A pseudospin-9/2 Bose gas with collision energies 9, 0, 7, 2, 6: bounds for all particle numbers

N bosons share the 10 states of a pseudospin f = 9/2, such as the lowest Landau level of a sphere with 9 vortices. With n_F the number of pairs of total spin F = 1, 3, 5, 7, 9,
H = 9 n₁ + 7 n₅ + 2 n₇ + 6 n₉.
Bound the ground-state energy E_N for every N, and the energy per pair e = lim 2E_N/N².

Bounds are rounded outwards (lower ones down, upper ones up), and the certificate's constant and x_F terms down. Gaps and percentages come from the printed numbers.

The energy per pair is linear in the fractions x_F of pairs with each F, and any condensate bounds it from above. In one Zeeman state the x_F are squared Clebsch–Gordan coefficients, and the energies are about 6 for |9/2⟩, 4.118 for |7/2⟩, 5.310 for |5/2⟩, 3.952 for |3/2⟩ and 5.001 for |1/2⟩. The lowest has x = (0, 100/429, 7/39, 504/2431, 84/221). Among all superpositions of two Zeeman states, the following have the two lowest interior minima. The state √p |7/2⟩ + √(1 − p) |−3/2⟩ has at most (70/17) p² + 3.95160 (1 − p)² + 3.00480 p(1 − p), which is at most 2.7672 at p = 0.484. The state √p |7/2⟩ + √(1 − p) |−1/2⟩ has at most (70/17) p² + 5.00138 (1 − p)² + 4.95873 p(1 − p), which is at most 3.4726 at p = 0.606. Varying all 10 amplitudes gives e ≤ 2.6896, with x ≈ (0.0015, 0.2827, 0.0665, 0.4214, 0.2279).

For k = 1, …, 9, the rank-k multipole's square, N + 2 Σ R_k(F) n_F with the 6j symbol R_k(F) = 10{9/2 9/2 F; 9/2 9/2 k}, isn't negative. So G_k = Σ R_k(F) x_F ≥ −1/(N − 1), which tends to 0. Minimizing over the x_F under such conditions bounds e from below. Start from e ≥ 0 at x₃ = 1, and each time impose the violated one that gains most. Bounds come from the unrounded minima.
1. G₁ = (−95 x₁ − 75 x₃ − 39 x₅ + 13 x₇ + 81 x₉)/99 is −25/33 there. Imposing G₁ ≥ 0 gives e ≥ 1.7045, at x₃ = 13/88 and x₇ = 75/88. In its place, G₇ (which was −0.26) would give 1.4255, G₄ (which was −0.40) would give 1.2211 and G₆ (which was −0.19) would give 0.7862.
2. G₃ = (−4550 x₁ + 555 x₃ + 2709 x₅ − 1568 x₇ + 1764 x₉)/6006 is −0.209 there. Imposing G₃ ≥ 0 gives e ≥ 2.3237, at x₃ = 49/143, x₇ = 303/748 and x₉ = 223/884. In its place, G₂ (which was −0.36) would give 2.2348.
3. G₇ = (5746 x₁ − 11424 x₃ + 19176 x₅ + 4603 x₇ + 81 x₉)/43758 is −0.0464 there. Imposing G₇ ≥ 0 gives e ≥ 2.6010, at x₃ ≈ 0.280, x₅ ≈ 0.059, x₇ ≈ 0.445 and x₉ ≈ 0.216. In its place, G₄ (which was −0.0023) would give 2.3420.
4. G₂ = (58 x₁ + 23 x₃ − 19 x₅ − 32 x₇ + 36 x₉)/66 is −0.017 there. Imposing G₂ ≥ 0 gives e ≥ 2.6801, at x₃ ≈ 0.284, x₅ ≈ 0.067, x₇ ≈ 0.421 and x₉ ≈ 0.228.
All 9 now hold. As Σ x_F = 1,
9 x₁ + 7 x₅ + 2 x₇ + 6 x₉ ≥ 2.6801 + 0.934628 G₁ + 13.7444 G₇ + 4.63786 G₂ + 1.33624 x₁,
so for every N, 2.6801 N(N − 1) − 19.316888 N ≤ 2E_N ≤ 2.6896 N(N − 1). This certificate is rounded.

Unrounded, the best condensate has, for k ≤ 8, G₁ ≈ 0, G₂ ≈ 0.00073, G₃ ≈ 0.012, G₄ ≈ 0.023, G₅ ≈ 0.29, G₆ ≈ 0.079, G₇ ≈ 0.00029, G₈ ≈ 0.16. With its energy rounded up to 2.6896, the excess of 0.0095 over 2.6801 comes from the certificate's terms (multiplier times value in the unrounded state), led by 13.7444·0.000295 for G₇ (43%), 4.63786·0.000725 for G₂ (35%) and 1.33624·0.00152 for x₁ (21%). The other 1% is rounding.

Any q of the bosons have at least the q-particle ground energy, so that energy per pair also bounds e. It can be taken for the plain H, or after subtracting the best multiples of the G_k.
q | levels | e ≥, plain | e ≥, with G_k | gap | time
2 | 5 | 0.0000 | 2.6801 | 0.52% | 1 ms
3 | 15 | 1.1612 | 2.6801 | 0.52% | 80 ms
4 | 43 | 1.6225 | 2.6801 | 0.52% | 0.2 s
6 | 227 | 1.9685 | 2.6801 | 0.52% | 0.7 s
8 | 910 | 2.0776 | 2.6801 | 0.52% | 2 s
Gaps are shares of 248/55 − 2.6896, the gain over the mean pair energy. So 2.6801 ≤ e ≤ 2.6896. With the energy capped at that upper bound, the linear program proves that the optimal condensate has x₁ ≤ 0.008 and a spin per boson, √(24.75 G₁), of at most 0.51.

At finite N, the bounds on E_N are:
N | ≥ (same certificate) | ≥ (linear program at this N) | ≤ (diagonalization) | ≤ (condensate)
5 | −21.5 | 11.4 | 18.0 | 26.9
6 | −17.8 | 18.8 | 29.6 | 40.4
8 | −2.3 | 42.2 | 58.2 | 75.4
9 | 9.5 | 57.5 | 79.4 | 96.9
12 | 60.9 | 116.9 | 154.3 | 177.6